Two-electron density-matrix bounds for triplet CuF₆³⁻, (6e, 5o)

The model geometry, chosen for the triplet, is Oh, with these bond lengths in Å: each Cu–F 1.88. H is the Coulomb Hamiltonian of 6 electrons in the 5 natural orbitals of a ³Ag CASSCF/def2-SVP solution, with 40 inner orbitals (10 ag, 3 b₁g, 3 b₂g, 3 b₃g, 7 b₁u, 7 b₂u, 7 b₃u) kept full. This finite model is defined by its integrals in double precision, and its lower bounds say nothing about the continuum.

Orbitals (D2h labels; main atomic weights; outer means beyond the valence shells):
1 (ag): σ(Cu–F); F1/F2/F4/F5 2p 84%, Cu 3d 16%
2 (ag): σ(Cu–F3, Cu–F6); F3/F6 2p 62%, F1/F2/F4/F5 2p 20%
3 (ag): σ*(Cu–F); Cu 3d 82%, F1/F2/F4/F5 2p 15%
4 (ag): σ*(Cu–F3, Cu–F6); Cu 3d 80%, F3/F6 2p 11%
5 (ag): outer Cu d

The determinant Φ with occupations |22110⟩ and unpaired spins up lies at −2234.4644 hartree. E is H's lowest triplet eigenvalue, in millihartree (mEh) from there, and −E will be called the correlation energy. How closely does each positivity condition bound E, and what does it forbid?

Energy bounds are rounded outwards (lower ones down, upper ones up). The gaps and percentages that follow come from the printed numbers, and are rounded up where marked ≤ and down where marked ≥.

⟨H⟩ is linear in the one- and two-electron density matrices (the moments), so its minimum under conditions that every state obeys is a lower bound, here certified in interval arithmetic. The minimizing moments are called the optimum. With annihilators a, occupations n = a†a and their total N, ⟨B†B⟩ ≥ 0 for any linear combination B of monomials aa (D), a†a† (Q) or a†a (G). For aaa (T1), the three-electron terms cancel in ⟨B†B + BB†⟩ ≥ 0. With S_z = S = 1, the sum rules are ⟨X(N↑ − 4)⟩ = ⟨X(N↓ − 2)⟩ = ⟨XS₊⟩ = 0 for X = 1 or a†a. They fix 6 ↑↑, 8 ↑↓ and 1 ↓↓ electron pairs, and 0, 3 and 3 hole pairs. The 465 distinct moments fill blocks of these sizes.
operators | Ag
D, Q, ΔS_z = 0 | 25
D, Q, ΔS_z = ±1 | 10
G, ΔS_z = 0 | 50
G, ΔS_z = ±1 | 25
T1, ΔS_z = ±1/2 | 50
T1, ΔS_z = ±3/2 | 10

H couples Φ by V = 62 mEh to a function with occupations |11220⟩ that lies Δ = 1222 above it, so those two alone reach about Δ/2 − √(V² + Δ²/4) = −3.1. Full CI (45 ³Ag functions) gives a state Ψ with the leading weights |22110⟩ 0.994, |11220⟩ 0.0025, |21111⟩ 0.0022, |12201⟩ 0.00063 and occupations 1.997, 1.995, 1.003, 1.002, 0.003. Ψ proves E ≤ −9.9053 and is numerically exact, so a lower bound's gap to that is its own slack. Among cheaper upper bounds, CISD (37 functions) gives −9.8902, with excitations counted by orbital occupations.

In the ladder, Pauli caps each spin orbital at one electron. An eigenvalue is the least value of a condition's mean square over B with coefficients of norm 1, and the last column has those below −10⁻⁵ of the next two conditions, at each optimum.
conditions | E ≥ | gap | gap over −E | seconds | eigenvalues
D | −2105 | 2095.0947 | 21151% | 0.2 | Q −1.3, G −4.9
D+Pauli | −2038 | 2028.0947 | 20475% | 0.2 | Q −1.0, G −3.2
DQ | −17.54 | 7.6347 | 77% | 0.2 | G −0.015, T1 −0.015
DG | −9.9494 | 0.0441 | 0.45% | 0.4 | Q −0.00004, T1 −0.00027
DQG | −9.9294 | 0.0241 | 0.24% | 0.4 | T1 −0.00022
DQG+T1 | −9.9054 | 0.0001 | ≤ 0.0011% | 0.8 | –

D alone lets orbital 2 [σ(Cu–F3, Cu–F6)] hold 2.24 electrons, and Pauli closes 3.2% of the D gap.

The D+Pauli optimum violates Q, for example on orbitals 1 [σ(Cu–F)] and 3 [σ*(Cu–F)]. For B = a†₁↑a†₃↑, B†B = (1−n₁↑)(1−n₃↑) = 1 − n₁↑ − n₃↑ + n₁↑n₃↑ has the rounded mean 0.000 in Ψ, but −1.000 in that optimum. In all, Q closes 99.6% of the D+Pauli gap. Imposing this inequality alone gives E ≥ −2023, or 0.7% of the gain from Q. All of Q on these 2 orbitals gives E ≥ −1991, or 2.3% of that gain.

The DQ optimum violates G, for example on orbitals 1 [σ(Cu–F)], 2 [σ(Cu–F3, Cu–F6)], 3 [σ*(Cu–F)], 4 [σ*(Cu–F3, Cu–F6)] and 5 [outer Cu d]. Take B₁ = a†₄↓a₂↓, B₂ = a†₁↓a₃↓ and B₃ = a†₄↑a₅↑.
rounded mean of | Ψ | DQ
B₁†B₁ = n₂↓(1−n₄↓) = n₂↓ − n₂↓n₄↓ | 0.9955 | 0.9923
B₂†B₂ = (1−n₁↓)n₃↓ = n₃↓ − n₁↓n₃↓ | 0.0032 | 0.0058
B₃†B₃ = (1−n₄↑)n₅↑ = n₅↑ − n₄↑n₅↑ | 0.0021 | 0.0052
B₁†B₂ = a†₂↓a₄↓a†₁↓a₃↓ = a†₁↓a†₂↓a₄↓a₃↓ | 0.0498 | 0.0721
B₁†B₃ = a†₂↓a₄↓a†₄↑a₅↑ = a†₂↓a†₄↑a₅↑a₄↓ | 0.0368 | 0.0711
B₂†B₃ = a†₃↓a₁↓a†₄↑a₅↑ = a†₃↓a†₄↑a₅↑a₁↓ | 0.0018 | −0.0002
For B = B₁ − 5B₂ − 5B₃, the last column gives ⟨B†B⟩ = 0.9923 + 25×0.0058 + 25×0.0052 − 10×0.0721 − 10×0.0711 − 50×0.0002 = −0.1747, against 0.3520 in Ψ. In all, G closes 99.7% of the DQ gap. Imposing this 3×3 block alone gives E ≥ −14.74, or 37% of the gain from G.

The DG optimum violates Q, for example on orbitals 1 [σ(Cu–F)], 2 [σ(Cu–F3, Cu–F6)] and 5 [outer Cu d]. Take B₁ = a†₅↑a†₅↓, B₂ = a†₂↑a†₂↓ and B₃ = a†₁↑a†₁↓.
rounded mean of | Ψ | DG
B₁†B₁ = (1−n₅↑)(1−n₅↓) = 1 − n₅↑ − n₅↓ + n₅↑n₅↓ | 0.996949 | 0.996900
B₂†B₂ = (1−n₂↑)(1−n₂↓) = 1 − n₂↑ − n₂↓ + n₂↑n₂↓ | 0.000123 | 0.000122
B₃†B₃ = (1−n₁↑)(1−n₁↓) = 1 − n₁↑ − n₁↓ + n₁↑n₁↓ | 0.000001 | 0.000002
B₁†B₂ = a₅↓a₅↑a†₂↑a†₂↓ = a†₂↑a†₂↓a₅↓a₅↑ | −0.010562 | −0.010757
B₁†B₃ = a₅↓a₅↑a†₁↑a†₁↓ = a†₁↑a†₁↓a₅↓a₅↑ | −0.000782 | −0.001404
B₂†B₃ = a₂↓a₂↑a†₁↑a†₁↓ = a†₁↑a†₁↓a₂↓a₂↑ | 0.000008 | −0.000011
For B = B₁ + 60B₂ + 67B₃, the last column gives ⟨B†B⟩ = 0.996900 + 3600×0.000122 + 4489×0.000002 − 120×0.010757 − 134×0.001404 − 8040×0.000011 = −0.122338, against 0.136330 in Ψ. In all, Q closes 45% of the DG gap. Imposing this 3×3 block alone gives E ≥ −9.9482, or 6.0% of the gain from Q. All of Q on these 3 orbitals gives E ≥ −9.9474, or 10% of that gain.

The DQG optimum violates T1, for example on orbitals 1 [σ(Cu–F)], 2 [σ(Cu–F3, Cu–F6)], 3 [σ*(Cu–F)], 4 [σ*(Cu–F3, Cu–F6)] and 5 [outer Cu d]. Take B₁ = a₅↑a₄↓a₃↓, B₂ = a₄↑a₂↓a₁↓, B₃ = a₄↓a₄↑a₃↓ and B₄ = a₄↓a₄↑a₁↓, with {B₁†, B₂} = 0 (braces are anticommutators).
rounded mean of | Ψ | DQG
{B₁†, B₁} = n₃↓n₄↓n₅↑ + (1−n₃↓)(1−n₄↓)(1−n₅↑) = 1 − n₃↓ − n₄↓ − n₅↑ + n₃↓n₄↓ + n₃↓n₅↑ + n₄↓n₅↑ | 0.99492 | 0.99490
{B₂†, B₂} = n₁↓n₂↓n₄↑ + (1−n₁↓)(1−n₂↓)(1−n₄↑) | 0.99492 | 0.99490
{B₃†, B₃} = n₃↓n₄↑n₄↓ + (1−n₃↓)(1−n₄↑)(1−n₄↓) | 0.00251 | 0.00251
{B₄†, B₄} = n₁↓n₄↑n₄↓ + (1−n₁↓)(1−n₄↑)(1−n₄↓) | 0.00064 | 0.00064
{B₁†, B₃} = −[n₃↓n₄↓ − (1−n₃↓)(1−n₄↓)]a†₅↑a₄↑ = (1 − n₃↓ − n₄↓)a†₅↑a₄↑ | −0.00091 | −0.00075
{B₁†, B₄} = −[n₄↓ + (1−n₄↓)]a†₃↓a†₅↑a₄↑a₁↓ = −a†₃↓a†₅↑a₄↑a₁↓ | 0.02510 | 0.02553
{B₂†, B₃} = −[n₄↑ + (1−n₄↑)]a†₁↓a†₂↓a₄↓a₃↓ = −a†₁↓a†₂↓a₄↓a₃↓ | −0.04984 | −0.04955
{B₂†, B₄} = −[n₁↓n₄↑ − (1−n₁↓)(1−n₄↑)]a†₂↓a₄↓ = (1 − n₁↓ − n₄↑)a†₂↓a₄↓ | −0.00041 | −0.00057
{B₃†, B₄} = [n₄↑n₄↓ − (1−n₄↑)(1−n₄↓)]a†₃↓a₁↓ = −(1 − n₄↑ − n₄↓)a†₃↓a₁↓ | 0.00000 | 0.00018
For B = B₁ + 2B₂ + 33B₃ − 39B₄, the last column gives ⟨B†B + BB†⟩ = 0.99490 + 4×0.99490 + 1089×0.00251 + 1521×0.00064 − 66×0.00075 − 78×0.02553 − 132×0.04955 + 156×0.00057 − 2574×0.00018 = −0.27451, against 0.14865 in Ψ. In all, T1 closes 99.6% of the DQG gap. Imposing this 4×4 block alone gives E ≥ −9.9162, or 55% of the gain from T1.

The optima's moments, here and above, are uncertified. In this selection, n with no arrow counts both spins, and S is an orbital's spin.
rounded mean of | Ψ | DQG+T1 | DQG | DQ
n₁ | 1.997 | 1.997 | 1.997 | 1.994
n₂ | 1.995 | 1.995 | 1.995 | 1.991
n₃ | 1.003 | 1.003 | 1.003 | 1.006
n₄ | 1.002 | 1.002 | 1.002 | 1.001
n₅ | 0.003 | 0.003 | 0.003 | 0.008
a†₅↑a†₅↓a₂↓a₂↑ | −0.011 | −0.011 | −0.011 | −0.013
S₃·S₄ | 0.249 | 0.249 | 0.249 | 0.248

So −9.9054 ≤ E ≤ −9.9053. CISD provably holds at least 9.8902/9.9294 ≥ 99.6% of the correlation energy by DQG, and 9.8902/9.9054 ≥ 99.8% by DQG+T1.